¹⁹F in the p1/2–s1/2–d5/2 shell model with a Gaussian force, spin 1/2

¹⁹F is modelled as three protons and four neutrons outside an inert ¹²C core, in the finite basis of the orbits 0p1/2, 1s1/2 and 0d5/2 at ε = 0, 3.1 and 3.9 MeV. They interact only through the force v exp(−r₁₂²/b²), for oscillator orbitals of length b, with v = −30, −30, 6 and 6 MeV in triplet-even, singlet-even, triplet-odd and singlet-odd states. Bound E, the lowest of the 284 levels with spin I = 1/2 and either parity.

Bounds are rounded outwards (lower ones down, upper ones up). Gaps come from the printed numbers, and each set of other percentages is rounded to sum to 100%, counting any unlisted rest.

Diagonal elements of the interaction V, in MeV:
p1/2–p1/2, J = 0, 1: −1.45, −2.48
p1/2–s1/2, J = 0, 1: −2.89, −1.78 (T = 0) and 0.42, −0.68 (T = 1)
p1/2–d5/2, J = 2, 3: −2.47, −2.10 (T = 0) and 0.25, −1.35 (T = 1)
s1/2–s1/2, J = 0, 1: −2.44, −2.44
s1/2–d5/2, J = 2, 3: −0.76, −2.32 (T = 0) and −1.28, 0.28 (T = 1)
d5/2–d5/2, J = 0…5: −2.31, −1.21, −0.68, −1.12, −0.30, −2.35
Between J = 0 pairs in p1/2, s1/2, d5/2, V ≈ [−1.45, −0.39, −1.75; −0.39, −2.44, −0.80; −1.75, −0.80, −2.31].

Average over all determinants of protons (p1/2)² (s1/2)¹, neutrons (p1/2)² (s1/2)². Pair counts times means of the unrounded V, isospin 0 then 1, are 3·(−2.480) + 3·(−1.454) for p1/2–p1/2, 3·(−2.060) + 9·(−0.406) for p1/2–s1/2 and 1.5·(−2.441) + 1.5·(−2.441) for s1/2–s1/2. With Σε = 9.3, this centroid, taken without regard to spin, is −19.66.

H is the sum over 21 pairs of V + (ε₁ + ε₂)/6, whose lowest eigenvalues, with their (J, T), are at least −3.354 (0⁺, 1), −2.908 (1⁺, 0), −2.371 (0⁻, 0) and −1.822 (2⁻, 0). So E ≥ 21·(−3.354) ≥ −70.44. By Sasaki's bound one pair state holds at most (7 − 1)/2 = 3 pairs, so filling the multiplets gives E ≥ 9·(−3.354) + 9·(−2.908) + 3·(−2.371) ≥ −63.48.

Minimizing ⟨H⟩ over two-body density matrices that obey necessary conditions gives a lower bound. Coupled to good angular momentum, the matrix has 30 entries, with ⟨I²⟩ = 3/4 and ⟨T²⟩ ≥ 3/4. D, Q and G require ⟨O†O⟩ ≥ 0 for O = aa, a†a† and a†a, and T1 and T2 require ⟨O†O + OO†⟩ ≥ 0 for a†a†a† and a†a†a, in blocks labelled by the rank, parity and isospin of O. Where a row's optimum clearly violates a block not yet imposed, one is named.
conditions | blocks, largest size | E ≥ | gap | violated eigenvalue | time
D | 16, 3 | −58.04 | 1669% | G(1⁺, 0): −2.3 | 20 ms
DQ | 32, 3 | −57.50 | 1644% | G(1⁺, 0): −2.6 | 30 ms
DG | 36, 3 | −25.23 | 157% | Q(1⁺, 0): −0.013 | 40 ms
DQG | 52, 3 | −25.23 | 157% | T2(1/2⁺, 1/2): −0.096 | 50 ms
+T1 | 75, 8 | −25.14 | 153% | T2(3/2⁺, 1/2): −0.082 | 90 ms
+T2 | 102, 24 | −24.07 | 103% | – | 0.2 s
From above, diagonalization in the better parity sector (1,568 states, 60 ms) gives −21.83. So −24.07 ≤ E ≤ −21.83 MeV, with the lower bound from the +T2 row, whose own certificate isn't printed. Gaps to that upper bound are shares of 2.17 MeV, the trial state's gain below the centroid.

In the trial state, the DQG certificate's squares make up its gap of 3.40 MeV (G 85%, D 15%, Q under 1%). Of its 20 G blocks, these matter most. Listed, from unrounded values, are the lowest eigenvalue at the DQ optimum, the MeV lost if the block is dropped, its squares' value in the trial state, and the main transitions in its leading square.
block | eigenvalue | loss | value | transitions
(1⁺, 0) | −2.60 | 3.0 | 1.01 | 42% s1/2→s1/2, 34% d5/2→d5/2, 24% p1/2→p1/2
(3⁻, 0) | −1.18 | 1.1 | 0.29 | 87% d5/2→p1/2, 13% p1/2→d5/2
(2⁻, 0) | −1.07 | 0.44 | 0.09 | 96% d5/2→p1/2, 4% p1/2→d5/2
(1⁻, 0) | −2.01 | 0.40 | 0.15 | 92% s1/2→p1/2, 8% p1/2→s1/2
(3⁺, 0) | −0.83 | 0.39 | 0.47 | 55% d5/2→d5/2, 33% d5/2→s1/2, 12% s1/2→d5/2
(1⁺, 1) | −0.67 | 0.38 | 0.63 | 48% p1/2→p1/2, 36% d5/2→d5/2, 16% s1/2→s1/2
(2⁻, 1) | −0.16 | 0.098 | 0.20 | 94% d5/2→p1/2, 6% p1/2→d5/2
(0⁻, 0) | −1.85 | 0.023 | 0.05 | 97% s1/2→p1/2

The orbits' occupations (uncertified), and the number of pairs in the fullest J = 0 isotriplet:
optimum | p1/2 | s1/2 | d5/2 | pairs
DQ | 2.68 | 1.16 | 3.16 | 14.71
DQG | 3.40 | 1.61 | 1.99 | 2.98
+T1 | 3.47 | 1.54 | 1.99 | 3.06
+T2 | 3.56 | 1.68 | 1.76 | 2.90
diagonalization | 3.76 | 2.31 | 0.93 | 2.86

With ⟨H⟩ ≤ −21.82 (just above the upper bound) added, the last rung proves that the lowest state has, on average, 2.63 to 3.99 nucleons in p1/2, 0.04 to 3.32 in s1/2 and 0.22 to 3.51 in d5/2.